Extended Bose–Hubbard model on the ladder with unequal legs at filling 1

Each site of the infinite ladder with unequal legs (one leg of A sites and one of B sites) holds any number of bosons, n = b†b. An A site (1/2 of all) has 2 AA bonds and 1 rung bond, and a B site has 2 BB bonds and 1 rung bond.
H = −Σ_AA K_ij − 2 Σ_BB K_ij − 2 Σ_rung K_ij + 8 Σ_AA n_i n_j + 16 Σ_BB n_i n_j + 16 Σ_rung n_i n_j + Σ u_i, with K_ij = b_i†b_j + h.c. and u = 15n(n − 1), to which B sites add 6n.
Bound e, the lowest energy per site at mean density ⟨n⟩ = 1.

Bounds and percentage ranges are rounded outwards (lower ends down, upper ends up). Gaps and other percentages come from the printed numbers.

Anderson's bound writes H as a sum of overlapping cluster Hamiltonians h, each at least its lowest level. A chemical potential handles the density: replacing u by v = u − 36n shifts e by −36. Each h conserves N = Σ n, so small N can be diagonalized (levels at or near the minimum are rounded down, to certified floors). For the tail of large N, h is bounded by a sum of one-site floors, since ±K_ij ≤ n_i + n_j, and n_i n_j ≥ 0.
An AA bond has h = −K₁₂ + 8n₁n₂ + ¼(v₁ + v₂). On |1, 1⟩, |2, 0⟩ (symmetrized) it is [−10, −2; −2, −21/2]. For N = 0…6 the lowest levels are 0, −10, −12.2656, −6.803, 6.378, 27.258, 55.802. For whole n the floor is 3.75n² − 13.75n ≥ 10n − 37.5 on each end, so h ≥ 10N − 75, which is at least −5 from N = 7 on.
A BB bond has h = −2K₁₂ + 16n₁n₂ + (1/3)(v₁ + v₂). On |1, 1⟩, |2, 0⟩ (symmetrized) it is [−4, −4; −4, −10]. For N = 0…5 the lowest levels are 0, −12.0001, −12.0001, −1.292, 19.06, 49.16. For whole n the floor is 5n² − 17n ≥ 8n − 30 on each end, so h ≥ 8N − 60, which is at least −12 from N = 6 on.
A rung bond, from A to B, has h = −2K₁₂ + 16n₁n₂ + ½v₁ + (1/3)v₂. On |0, 2⟩, |1, 1⟩, |2, 0⟩ it is [−10, −2√2, 0; −2√2, −12, −2√2; 0, −2√2, −21]. For N = 0…5 the lowest levels are 0, −18.472, −21.87, −10.203, 16.511, 48.747. For whole n the floor is 7.5n² − 27.5n ≥ 10n − 45 on A and 5n² − 17n ≥ 10n − 36 on B, so h ≥ 10N − 81, which is at least −21 from N = 6 on.
So e ≥ 36 + 1/2 × (−12.2656) + 1/2 × (−12.0001) + 1/2 × (−21.87) ≥ 12.932.

Trial states bound e from above. The best Gutzwiller product of one-site states that was found has a cell of 4 sites. On-site energy 18, neighbours' interaction 0 and hopping 0 give, allowing 0.001 for rounding errors, e ≤ 18.001. Products of clusters of 2 sites, holding all the rung bonds, give 17.803. Matrix-product states of bond dimension 2, 4, 8 and 12 give 17.723, 17.669, 17.667 and 17.666.

In the table, a cluster's bonds first have equal weights within a class, each with its share of its ends. Then each u, n, K_ij and n_i n_j gets its own weight. The chemical potential is optimized for every entry. Sectors up to the listed N are certified one by one, on symmetric states, which hold the lowest level by Perron–Frobenius. A star is all the bonds at one site. Gaps from the reweighted bounds to 17.666 are relative to T = 0.698, the size of the hopping energy in the matrix-product state.
clusters | sites | N ≤ | states in the largest sector | e ≥ (equal) | e ≥ (reweighted) | gap | seconds
bonds | 2, 2, 2 | 24 | 25 | 12.932 | 14.909 | 395% | 0.3
stars | 4, 4 | 18 | 715 | 14.738 | 17.514 | 22% | 3
4-rings | 4 | 14 | 344 | 17.265 | 17.265 | 57% | 0.3
two 4-rings on one bond | 6 | 26 | 85463 | 16.673 | 17.611 | 7.9% | 110

Once averaged over the lattice's symmetries, a state has the same ⟨n⟩, ⟨u⟩ and ⟨K⟩ throughout each class, and reweighting exploits that. The optimum of the equally weighted two 4-rings on one bond has these uncertified averages:
part | averages | its best share of the class's u or K
α: 2 A sites of degree 2 | ⟨n⟩ = 1.97, ⟨u⟩ = 29.13 | 0.21
β: 1 A site of degree 3 | ⟨n⟩ = 0.06, ⟨u⟩ = 0.03 | 0.79
γ: 2 B sites of degree 2 | ⟨n⟩ = 0.03, ⟨u⟩ = 0.20 | 0.35
δ: 1 B site of degree 3 | ⟨n⟩ = 1.82, ⟨u⟩ = 35.83 | 0.65
2 AA bonds α–β | ⟨K⟩ = 0.34 | 1.00
2 rung bonds α–γ | ⟨K⟩ = 0.28 | 0.37
1 rung bond β–δ | ⟨K⟩ = 0.47 | 0.63
2 BB bonds δ–γ | ⟨K⟩ = 0.39 | 1.00
After reweighting, ⟨u⟩ = 14.82 on A sites, ⟨u⟩ = 19.66 on B sites, ⟨K⟩ = 0.30 on AA bonds, ⟨K⟩ = 0.46 on rung bonds and ⟨K⟩ = 0.25 on BB bonds. Leaving the weights of n, of u or of the bonds unoptimized gives 17.565, 17.575 or 17.548. With all weights free, also making equivalent sites agree on every P(n) up to n = 4 gives 17.612. At the reweighted optimum (17.611) the 6-site cluster has N = 6. Thus 17.612 ≤ e ≤ 17.666, and the Gutzwiller bound is too high by 47% to 56% of T.

With the hopping scaled by s, using reweighted stars:
s | e ≥ | Gutzwiller e ≤ | its largest |⟨b⟩|
1/4 | 17.972 | 21.001 | <0.01
1/2 | 17.886 | 18.001 | 0
3/4 | 17.736 | 18.001 | 0
5/4 | 17.206 | 18.001 | 0
3/2 | 16.791 | 18.001 | 0
2 | 15.562 | 17.992 | 0.51
As e is concave in s, the true hopping energy at s = 1 is at least (16.791 − 17.666)/0.5 = −1.75 and at most (17.666 − 17.886)/0.5 = −0.44.